Counting the levels of a power plus a logarithm

In the continuum in three dimensions, H = −∇² + V(r) (ħ = 1, mass ½), with V(r) = √r + 15 ln r. For E = 27, 22 and 16, limit the number N(ℓ) of levels below E with angular momentum ℓ, and the total Σ(2ℓ + 1)N(ℓ).

Limits and their constants are rounded outwards to the digits shown (lower ones down, upper ones up), before being turned into whole counts. The tables' limits and the percentages come from the printed numbers.

In t = ln r, N(ℓ) counts the levels of −d²/dt² − q below −λ², where λ = ℓ + ½ and q = r²(E − V). At E = 27, q = 27r² − r^(5/2) − 15r² ln r, which peaks at r ≈ 3.2 and vanishes at 5.20. As q ≤ 79.53 ≤ 9.5², only ℓ ≤ 8 can count (Hardy). Each nodal interval needs its own share of ∫q₊^p dt, where q₊ = max(q, 0) (Bargmann for p = 1, otherwise Glaser–Martin–Grosse–Thirring):
∫q₊ dt ≈ 107.43, times 1/2, gives N ≤ 53.72/λ
∫q₊² dt ≈ 5803.3, times 3/16, gives N ≤ 1089/λ³
∫q₊⁴ dt ≈ 2.5417×10⁷, times 945/8192, gives N ≤ 2933000/λ⁷
∫√q₊ dt ≈ 18.327, times 2/π, gives N ≤ 11.67, as V is monotonic (Calogero–Cohn)
Solvable wells in t, with y ∝ r^b, give both limits. Morse's c + A(2y − y²) has ⌈(√A − √(λ² − c))/|b| − ½⌉ levels. Pöschl and Teller's c + Ay/(1 + y)² has ⌈(√(A + b²/4) − 2√(λ² − c))/b − ½⌉ levels. A negative count means none. Interval arithmetic proves:
(a) Aimed at ℓ = 0, y = (r/3.2)^(3/2) allows q ≥ −0.47 + 79(2y − y²), so N ≥ ⌈5.425 − 2√(λ² + 0.47)/3⌉.
(b) Aimed at ℓ = 6, y = (r/2.9)⁴ allows q ≤ 30.47 + 224y/(1 + y)², so N ≤ ⌈3.275 − √(λ² − 30.47)/2⌉ for λ² > 30.47.
(c) Aimed at ℓ = 0, y = r/3.2 allows q ≤ 81(2y − y²), so N ≤ ⌈8.500 − λ⌉.
The table has the three integral limits that depend on λ, which are to be rounded down, and the lettered ones, which are to be rounded up. Then come the range that all the limits prove, Calogero and Cohn's included, and the true N from a validated node count.
ℓ | p=1 | p=2 | p=4 | (a) | (b) | (c) | proved | N
0 | 107.5 | 8720 | 376000000 | 4.85 | none | 8.00 | 5–8 | 6
1 | 35.9 | 323 | 172000 | 4.32 | none | 7.00 | 5–7 | 5
2 | 21.5 | 69.7 | 4810 | 3.69 | none | 6.00 | 4–6 | 4
3 | 15.4 | 25.4 | 456 | 3.04 | none | 5.00 | 4–5 | 4
4 | 11.94 | 11.96 | 78.5 | 2.39 | none | 4.00 | 3–4 | 3
5 | 9.77 | 6.55 | 19.3 | 1.72 | none | 3.00 | 2–3 | 2
6 | 8.27 | 3.97 | 5.99 | 1.06 | 1.56 | 2.00 | 2 | 2
7 | 7.17 | 2.59 | 2.20 | 0.40 | 0.74 | 1.00 | 1 | 1
8 | 6.32 | 1.78 | 0.92 | −0.27 | 0.05 | 0.00 | 0 | 0
The total, 159, is bracketed by 5 + 15 + 20 + 28 + 27 + 22 + 26 + 15 = 158 and 8 + 21 + 30 + 35 + 36 + 33 + 26 + 15 = 204. For ℓ ≤ 8, Bargmann alone allows 931, and all the integrals 410. Numerically, as λ rises from ½, N drops at λ ≈ 0.60, 2.23, 3.78, 5.29, 6.76 and 8.20. These have Σλ ≈ 26.86 and Σλ³ ≈ 1074, which are 50% and 99% of their Lieb–Thirring limits, 53.72 and 1089.

At E = 22, q = 22r² − r^(5/2) − 15r² ln r, which peaks at r ≈ 2.3 and vanishes at 3.81. As q ≤ 42.28 ≤ 7.5², only ℓ ≤ 6 can count. The integrals are about 57.150, 1641.1, 2030800 and 13.372, so N ≤ 28.58/λ, 307.8/λ³, 234300/λ⁷ and 8.52.
(a) Aimed at ℓ = 0, y = (r/2.3)^(3/2) allows q ≥ −0.32 + 42(2y − y²), so N ≥ ⌈3.820 − 2√(λ² + 0.32)/3⌉.
(b) Aimed at ℓ = 4, y = (r/2.1)⁴ allows q ≤ 15.64 + 124y/(1 + y)², so N ≤ ⌈2.329 − √(λ² − 15.64)/2⌉ for λ² > 15.64.
(c) Aimed at ℓ = 0, y = r/2.3 allows q ≤ 43(2y − y²), so N ≤ ⌈6.058 − λ⌉.
ℓ | p=1 | p=2 | p=4 | (a) | (b) | (c) | proved | N
0 | 57.2 | 2470 | 30000000 | 3.31 | none | 5.56 | 4–6 | 4
1 | 19.1 | 91.2 | 13800 | 2.75 | none | 4.56 | 3–5 | 3
2 | 11.5 | 19.7 | 384 | 2.11 | none | 3.56 | 3–4 | 3
3 | 8.17 | 7.18 | 36.5 | 1.45 | none | 2.56 | 2–3 | 2
4 | 6.36 | 3.38 | 6.28 | 0.79 | 1.26 | 1.56 | 1–2 | 1
5 | 5.20 | 1.86 | 1.54 | 0.13 | 0.42 | 0.56 | 1 | 1
6 | 4.40 | 1.13 | 0.48 | −0.53 | −0.25 | −0.44 | 0 | 0
The total, 62, is bracketed by 4 + 9 + 15 + 14 + 9 + 11 = 62 and 6 + 15 + 20 + 21 + 18 + 11 = 91.

At E = 16, q = 16r² − r^(5/2) − 15r² ln r, which peaks at r ≈ 1.6 and vanishes at 2.61. As q ≤ 19.68 ≤ 4.5², only ℓ ≤ 3 can count. The integrals are about 26.626, 355.93, 95444 and 9.1303, so N ≤ 13.32/λ, 66.74/λ³, 11020/λ⁷ and 5.82.
(a) Aimed at ℓ = 0, y = (r/1.6)^(3/2) allows q ≥ −0.09 + 19(2y − y²), so N ≥ ⌈2.405 − 2√(λ² + 0.09)/3⌉.
(b) Aimed at ℓ = 2, y = (r/1.4)³ allows q ≤ 3.46 + 72y/(1 + y)², so N ≤ ⌈2.373 − 2√(λ² − 3.46)/3⌉ for λ² > 3.46.
(c) Aimed at ℓ = 0, y = r/1.5 allows q ≤ 20(2y − y²), so N ≤ ⌈3.973 − λ⌉.
ℓ | p=1 | p=2 | p=4 | (a) | (b) | (c) | proved | N
0 | 26.7 | 534 | 1420000 | 2.01 | none | 3.48 | 3–4 | 3
1 | 8.88 | 19.8 | 645 | 1.38 | none | 2.48 | 2–3 | 2
2 | 5.33 | 4.28 | 18.1 | 0.72 | 1.26 | 1.48 | 1–2 | 1
3 | 3.81 | 1.56 | 1.72 | 0.06 | 0.40 | 0.48 | 1 | 1
The total, 21, is bracketed by 3 + 6 + 5 + 7 = 21 and 4 + 9 + 10 + 7 = 30.